Torsional levels of 1,1-dichloro-2,2-difluoroethane

Let φ be the H–C–C–H dihedral angle of 1,1-dichloro-2,2-difluoroethane (SMILES FC(F)C(Cl)Cl). In cm⁻¹, on 2π-periodic functions,

H = −F d²/dφ² + V, F = 0.418, V = 1206 + 515 cos φ + 282 cos 2φ + 995 cos 3φ + 22 cos 4φ.

V was fitted to MP2/def2-TZVP energies along a relaxed scan (rms error 10 cm⁻¹), and F to the inverse reduced moment of inertia; the rounded numbers define H. Let E₀ < E₁ < … be the levels whose states are even in φ. Bound the ground level E₀ and the spacings above it, and find what they prove about the shape of 1,1-dichloro-2,2-difluoroethane. All claims are about this model, not about experiment.

Bounds, including derived ones, the tabulated min U and any figure marked "at least", are rounded outwards (lower ones down, upper ones up). Percentages come from the printed numbers.

Between 0° and 180°, V peaks at 0° (3020.0) and 120° (1791.6). The well at 65° has V = 277.381 and V″ = 9191.25, so its harmonic quantum is √(2·0.418·9191.25) = 87.658 and its harmonic ground level 321.210. The well at 180° has V = 0.000 and V″ = 7990.00, so its harmonic quantum is √(2·0.418·7990.00) = 81.729 and its harmonic ground level 40.865.

For any S(φ), Barta's inequality with exp S gives E₀ ≥ min U, where U = V − 0.418(S″ + S′²). A cosine series S makes U a polynomial in cos φ, whose minimum is checked by Sturm's theorem.

S = −27 cos φ gives U ≈ 1053.6 + 503.7 cos φ + 434.4 cos 2φ + 995.0 cos 3φ + 22.0 cos 4φ, with the minima 18.8 at 67° and 11.3 at 180°.

S = −43.35 cos φ + 13.455 cos 2φ gives a U with the minima 40.6606 at 75° and 40.6019 at 176°.

S = −42.727122 cos φ + 15.765055 cos 2φ + 0.9537599 cos 3φ gives a U with the minima 42.465416 at 82°, 40.631065 at 173° and 40.631064 at 180°.

cosines in S | best min U found | distance to the upper bound 40.631118, relative to the zero-point energy 40.6 | time
1 | 11.2 | 72% | 70 ms
2 | 40.601 | 0.074% | 100 ms
3 | 40.631064 | 0.00013% | 200 ms

Excited levels need another argument. Keep cos mφ for m ≤ M. Within the omitted waves H ≥ 0.418m², and only the first 4 of them couple back, so a finite matrix bounds every level from below. That floor passes E₂ only from m ≈ √(321.0/0.418) = 27.7. The upper ends are Ritz values, and the results after this table use M = 60. Rows that would repeat the one above are left out.

M | E₀ | E₂ | time
12 | [−243, 62] | [−65, 438] | 10 ms
24 | [−53, 41] | [62, 322] | 20 ms
36 | [40.63055, 40.63134] | [254, 321] | 30 ms
48 | [40.631117, 40.631118] | [320.961530, 320.961531] | 50 ms

In this table Barta's bound with 3 cosines is passed at M = 48. The lowest harmonic level, 40.865, is too high by at least 0.23.

With E₁ in [201.2571, 201.2572], the spacing E₁ − E₀ is 160.62 to 160.63. The same truncation works in the other sector, where the bounds are subtracted before rounding. Among sin mφ, the lowest level is 80.789 to 80.790 above E₀. E₀ is about 1751.0 below the lowest peak, at 120°.

Which levels belong to the well at 65°? A Ritz vector's residual, over the certified distance to the neighbouring levels, bounds the error in any probability (Davis–Kahan), here by 4×10⁻⁶. The weights from 0° to 120°, with its symmetric images, are:

level | energy | weight
E₀ | [40.631117, 40.631118] | ≤ 0.001
E₁ | [201.2571, 201.2572] | ≤ 0.001
E₂ | [320.961530, 320.961531] | ≥ 0.999

So E₂ is the first of these levels to lie mostly in that range, and it is below the well's rim, 1791.6. That conformer of 1,1-dichloro-2,2-difluoroethane is 280.33 to 280.34 cm⁻¹ above the ground level. Against the well at 180°, the minima alone would say 277.38, and the harmonic levels 280.35.

Gaps and ratios use the printed bounds unless stated. Intermediate decimals and uncertified values are each rounded from full precision.